Entropy of a three-state model with exclusions up to second neighbours on the square lattice

Each site of the infinite square lattice is in one of the states a, b, c. Nearest neighbours may not form the pairs ac or bb, and diagonal neighbours may not form the pairs bc or cc, in either order. All allowed configurations have weight 1. Bound κ = lim Z^(1/N), where Z sums these weights on a rectangle of N sites with free boundaries. The entropy per site is ln κ.

Bounds are rounded outwards (lower ones down, upper ones up). Gaps and percentages come from the printed numbers.

Let λₙ and μₙ be the growth factors of Z per row on an open strip and on a cylinder, with rows of n sites. Building Z column by column instead uses a matrix S that is symmetric, because the weights are mirror symmetric. Rayleigh's principle for S, with half of a strip as trial vector, gives κ^(n−m) ≥ λₙ/λₘ for odd m < n, and tr Sⁿ gives κⁿ ≤ μₙ for even n (Calkin–Wilf).

Each growth factor is the top eigenvalue of a transfer matrix T. Rows equivalent under spatial symmetry form one class. Entry (i, j) sums the weights of all rows of class j that can follow one of class i. Rows that are forbidden, or that nothing can follow, are left out.

Strip of 1, on a, b, c: T = [1 1 0; 1 0 1; 0 1 1], so λ₁ = 2.
Strip of 2, on aa, ab, bc: T = [1 2 0; 1 1 1; 0 1 0] has the characteristic factor x² − 3x + 1, so λ₂ = (3 + √5)/2 ≈ 2.6180. Closing it changes nothing, so μ₂ = λ₂.
Strip of 3, on aaa, aab, aba, abc, bab, bcb, cbc: T = [1 2 1 0 1 0 0; 1 1 1 1 0 0 0; 1 2 0 0 1 1 0; 0 1 0 0 1 0 0; 1 0 1 2 0 0 1; 0 0 1 0 0 0 0; 0 0 0 0 1 0 0] maps (47, 35, 40, 17, 32, 10, 8) to (189, 139, 159, 67, 129, 40, 32), so 67/17 ≤ λ₃ ≤ 129/32. Numerically, λ₃ ≈ 3.9921.
Cylinder of 3, on aaa, aab: T = [1 3; 1 2], so μ₃ = (3 + √13)/2 ≈ 3.3028.
Strip of 4, on aaaa, aaab, aaba, aabc, abab, abcb, baab, babc, bcbc: T = [1 2 2 0 2 0 1 0 0; 1 1 2 1 1 0 0 1 0; 1 2 1 0 1 1 1 0 0; 0 1 0 0 1 0 1 0 0; 1 1 1 1 1 1 0 1 1; 0 0 1 0 1 0 0 0 0; 1 0 2 2 0 0 0 0 0; 0 1 0 0 1 0 0 1 0; 0 0 0 0 1 0 0 0 0] maps (52, 40, 41, 17, 36, 13, 28, 15, 6) to (314, 242, 250, 104, 220, 77, 168, 91, 36), so 77/13 ≤ λ₄ ≤ 104/17. Numerically, λ₄ ≈ 6.0678.
Cylinder of 4, on aaaa, aaab, abab, abcb, bcbc: T = [1 4 2 0 0; 1 3 1 1 0; 1 2 1 2 1; 0 1 1 0 0; 0 0 1 0 0] maps (15, 12, 11, 4, 2) to (85, 66, 60, 23, 11), so 60/11 ≤ μ₄ ≤ 23/4. Numerically, μ₄ ≈ 5.5393.
Cylinder of 6, on aaaaaa, aaaaab, aaabab, aaabcb, aabaab, ababab, ababcb, abcbcb, bcbcbc: T = [1 6 6 0 3 2 0 0 0; 1 5 4 1 2 1 1 0 0; 1 4 3 2 1 1 2 1 0; 0 1 2 0 1 1 0 0 0; 1 4 2 2 2 0 0 0 0; 1 3 3 3 0 1 3 3 1; 0 1 2 0 0 1 1 0 0; 0 0 1 0 0 1 0 0 0; 0 0 0 0 0 1 0 0 0] maps (225, 175, 150, 59, 127, 139, 53, 23, 11) to (2834, 2205, 1888, 741, 1597, 1755, 667, 289, 139), so 741/59 ≤ μ₆ ≤ 139/11. Numerically, μ₆ ≈ 12.593.

Each eigenvalue lies between a Rayleigh quotient and the largest ratio (Tv)ᵢ/vᵢ of a positive vector (Collatz–Wielandt), and what follows uses those enclosures unrounded, or the exact values. The table takes the best m, and gives the least gap so far in ln κ over the entropy, Δ ≈ 0.421 per site.
n | m | κ ≥ | κ ≤ | gap/Δ | time
2 | 1 | 1.3090 | 1.6181 | 50% | <0.01 s
3 | 1 | 1.4128 | – | 32% | <0.01 s
4 | 3 | 1.5199 | 1.5342 | 2.2% | <0.01 s
5 | 3 | 1.5216 | – | 2.0% | <0.01 s
6 | 5 | 1.5228 | 1.5254 | 0.41% | <0.01 s
7 | 5 | 1.5229 | – | 0.39% | <0.01 s
8 | 7 | 1.52302 | 1.52363 | 0.095% | 0.03 s
9 | 7 | 1.52303 | – | 0.094% | 0.04 s
10 | 9 | 1.52303 | 1.52321 | 0.028% | 0.6 s
11 | 9 | 1.52304 | – | 0.027% | 0.6 s
12 | 11 | 1.523041 | 1.523094 | 0.0083% | 8 s

Parity matters here: λ₃/λ₂ = 1.5248 exceeds κ and μ₃^(1/3) = 1.489 is below κ. In ln κ, the row n = 4 lies 0.49% of Δ below the best lower bound and 1.7% above the best upper one, whereas the naive λ₄^(1/4) = 1.569 lies 7.1% above the upper.

Altogether 0.420708 ≤ ln κ ≤ 0.420744. Averaging each interaction independently, like Pauling, gives κ ≈ 3 × (2/3)² × 4/9 = 0.59259, whose logarithm lies 224% of Δ below the lower bound.